Intermediate Hamiltonians for a Coulomb potential with core polarization

In the continuum in three dimensions, H = −½∇² + V(r) in atomic units, with V(r) = −1/r − 3/(r² + 1)². Bound the lowest level E with ℓ = 2 and with ℓ = 3, by splitting off a solvable Coulomb Hamiltonian H₀ and projecting the rest on N functions. Errors, in brackets, are relative to the binding energy.

Bounds are rounded outwards (lower ones down, upper ones up), and the Sturmians' κ and Z in the safe direction. Errors come from the printed numbers.

Write H = H₀ + W with W > 0. By Cauchy–Schwarz, W ≥ Σ|i⟩(B⁻¹)ᵢⱼ⟨j| for any N functions, where Bᵢⱼ = ⟨i|1/W|j⟩. Bazley takes H₀'s lowest eigenstates, so the levels are bounded below by those of an N×N matrix, but capped at the first level of H₀ that is left out. Ritz's upper bound uses ⟨i|W|j⟩ in place of B⁻¹. Integrals and eigenvalues are enclosed in interval arithmetic, and errors are measured from the middle of a validated node count's interval. The tables give that matrix's lowest eigenvalue, the cap, and the resulting bounds.

For ℓ = 2, −0.05710381 < E < −0.05710380, and the next level is between −0.0319615 and −0.0319614. The base potential −2.1/r leaves W = 1.1/r − 3/(1 + r²)². H₀'s levels begin −0.245, −441/3200 and −0.0882, and its first two reduced radial functions are r³e^(−7r/10) and (1 − 7r/40)r³e^(−21r/40). In the first, ⟨1/W⟩ ≈ 4.68912, whose inverse 0.213260 replaces ⟨W⟩ ≈ 0.238652. For N = 2, with normalized functions, B ≈ [[4.689121, −1.405446], [−1.405446, 9.151691]] and B⁻¹ ≈ [[0.223549, 0.0343310], [0.0343310, 0.114542]].
N | matrix's lowest | cap | lower | Ritz | lower, next level
1 | −0.03174 | −441/3200 | −0.1379 (141%) | −0.0063 (89%) | −0.138 (332%)
2 | −0.056704 | −0.0882 | −0.0882 (54%) | −0.05614 (1.7%) | −0.0882 (176%)
3 | −0.0571287 | −49/800 | −0.0613 (7.3%) | −0.057077 (0.047%) | −0.0613 (92%)
4 | −0.0571287 | −0.045 | −0.057129 (0.044%) | −0.057077 (0.047%) | −0.0450 (41%)
6 | −0.0571287 | −49/1800 | −0.057129 (0.044%) | −0.057078 (0.045%) | −0.031977 (0.049%)
The cap sets the lower bound on E at N = 1, 2 and 3.

The deeper base −3/r, tuned for N = 6, has the levels −0.5, −9/32 and −0.18. In its lowest state, ⟨1/W⟩ ≈ 1.823632, whose inverse 0.548356 replaces ⟨W⟩ ≈ 0.611730. For N = 2, with normalized functions, B ≈ [[1.823632, −0.5365282], [−0.5365282, 3.531004]] and B⁻¹ ≈ [[0.574017, 0.0872207], [0.0872207, 0.296459]].
N | matrix's lowest | cap | lower | Ritz | lower, next level
1 | 0.0484 | −9/32 | −0.282 (394%) | 0.112 (296%) | −0.282 (782%)
2 | −0.04743 | −0.18 | −0.180 (215%) | −0.0424 (26%) | −0.180 (463%)
3 | −0.056712 | −1/8 | −0.1250 (119%) | −0.05638 (1.3%) | −0.1250 (291%)
4 | −0.05710494 | −9/98 | −0.0919 (61%) | −0.0570970 (0.012%) | −0.0919 (188%)
6 | −0.05710656 | −1/18 | −0.0571066 (0.0049%) | −0.0571008 (0.0053%) | −0.0556 (74%)
The cap sets the lower bound on E at N = 1, 2, 3 and 4.

Bound Coulomb states are not complete, but the Sturmians Sₙ, which are r³ e^(−κr) times Laguerre polynomials orthonormal in the weight 1/r, are. With a base −Z/r, they make H₀ + ½κ² diagonal, with entries κ(n + 3) − Z for n = 0, 1, …. Projecting W on Sₙ/r then proves E ≥ −½κ² if that diagonal plus B⁻¹ is positive, and no omitted entry is negative. Any Z ≥ 2 keeps W positive, and Z is taken about as large as the omitted entries allow. The Ritz column uses its own κ, at which −½κ² is its result. For N = 1, κ = 0.525 and Z = 2.1 give the entries −0.525 and 0, and B⁻¹ ≈ 1.05325 lifts the first to 0.53. For N = 2, κ = 0.42 and Z = 2.1 give the entries −0.84, −0.42 and 0. Then B ≈ [[0.930468, 0.0249464], [0.0249464, 0.949044]], and the sum [[0.235486, −0.0282700], [−0.0282700, 0.634435]] has determinant 0.15.
N | κ | Z | lower | Sturmian Ritz | time
1 | 0.525 | 2.1 | −0.1379 (141%) | −0.05694 (0.29%) | 0.1 s
2 | 0.42 | 2.1 | −0.0882 (54%) | −0.057010 (0.16%) | 0.3 s
3 | 0.35 | 2.1 | −0.0613 (7.3%) | −0.057044 (0.10%) | 0.6 s
4 | 0.338031 | 2.36 | −0.057133 (0.051%) | −0.057064 (0.070%) | 0.7 s
6 | 0.337965 | 3.04 | −0.0571102 (0.011%) | −0.057087 (0.029%) | 1.4 s
From below, these Sturmians don't beat the best result with six bound states.

For ℓ = 3, −0.0313596995 < E < −0.0313596994, and the next level is between −0.02007 and −0.02006. With the base −2.1/r, H₀'s levels begin −441/3200, −0.0882 and −49/800, and its first two reduced radial functions are r⁴e^(−21r/40) and (1 − 21r/200)r⁴e^(−21r/50). In the first, ⟨1/W⟩ ≈ 7.83873, whose inverse 0.127572 replaces ⟨W⟩ ≈ 0.142498. For N = 2, with normalized functions, B ≈ [[7.838728, −2.281855], [−2.281855, 13.66013]] and B⁻¹ ≈ [[0.134092, 0.0223994], [0.0223994, 0.0769475]].
N | matrix's lowest | cap | lower | Ritz | lower, next level
1 | −0.01024 | −0.0882 | −0.0882 (181%) | 0.0047 (115%) | −0.0882 (340%)
2 | −0.03020 | −49/800 | −0.0613 (95%) | −0.0293 (6.6%) | −0.0613 (206%)
3 | −0.03135326 | −0.045 | −0.0450 (43%) | −0.031336 (0.076%) | −0.0450 (124%)
4 | −0.03136093 | −441/12800 | −0.0345 (10%) | −0.0313580 (0.0054%) | −0.0345 (72%)
6 | −0.03136093 | −0.02205 | −0.0313610 (0.0041%) | −0.0313580 (0.0054%) | −0.0221 (10%)
The cap sets the lower bound on E at N = 1, 2, 3 and 4.

The deeper base −2.5/r, tuned for N = 6, has the levels −25/128, −1/8 and −25/288. In its lowest state, ⟨1/W⟩ ≈ 4.83463, whose inverse 0.206841 replaces ⟨W⟩ ≈ 0.230787. For N = 2, with normalized functions, B ≈ [[4.83463, −1.40332], [−1.40332, 8.41766]] and B⁻¹ ≈ [[0.217359, 0.0362363], [0.0362363, 0.124839]].
N | matrix's lowest | cap | lower | Ritz | lower, next level
1 | 0.01153 | −1/8 | −0.1250 (299%) | 0.0355 (213%) | −0.125 (523%)
2 | −0.02696 | −25/288 | −0.0869 (177%) | −0.0247 (21%) | −0.0869 (333%)
3 | −0.031150 | −25/392 | −0.0638 (103%) | −0.03098 (1.2%) | −0.0638 (218%)
4 | −0.031358830 | −25/512 | −0.0489 (56%) | −0.0313566 (0.0099%) | −0.0489 (144%)
6 | −0.031359935 | −1/32 | −0.03135994 (0.00077%) | −0.03135938 (0.0010%) | −0.0313 (56%)
The cap sets the lower bound on E at N = 1, 2, 3 and 4.

With Sturmians, the entries are κ(n + 4) − Z. For N = 1, κ = 0.42 and Z = 2.1 give the entries −0.42 and 0, and B⁻¹ ≈ 1.09210 lifts the first to 0.67. For N = 2, κ = 0.35 and Z = 2.1 give the entries −0.7, −0.35 and 0. Then B ≈ [[0.912950, 0.00399511], [0.00399511, 0.915632]], and the sum [[0.395371, −0.00477935], [−0.00477935, 0.742163]] has determinant 0.29.
N | κ | Z | lower | Sturmian Ritz | time
1 | 0.42 | 2.1 | −0.0882 (181%) | −0.0313580 (0.0054%) | 0.1 s
2 | 0.35 | 2.1 | −0.0613 (95%) | −0.03135884 (0.0027%) | 0.3 s
3 | 0.3 | 2.1 | −0.0450 (43%) | −0.03135919 (0.0016%) | 0.6 s
4 | 0.263 | 2.1 | −0.0346 (10%) | −0.03135937 (0.0011%) | 0.8 s
6 | 0.25043867 | 2.5 | −0.031359764 (0.00021%) | −0.03135955 (0.00048%) | 1.4 s
From below, six Sturmians beat the best result with six bound states.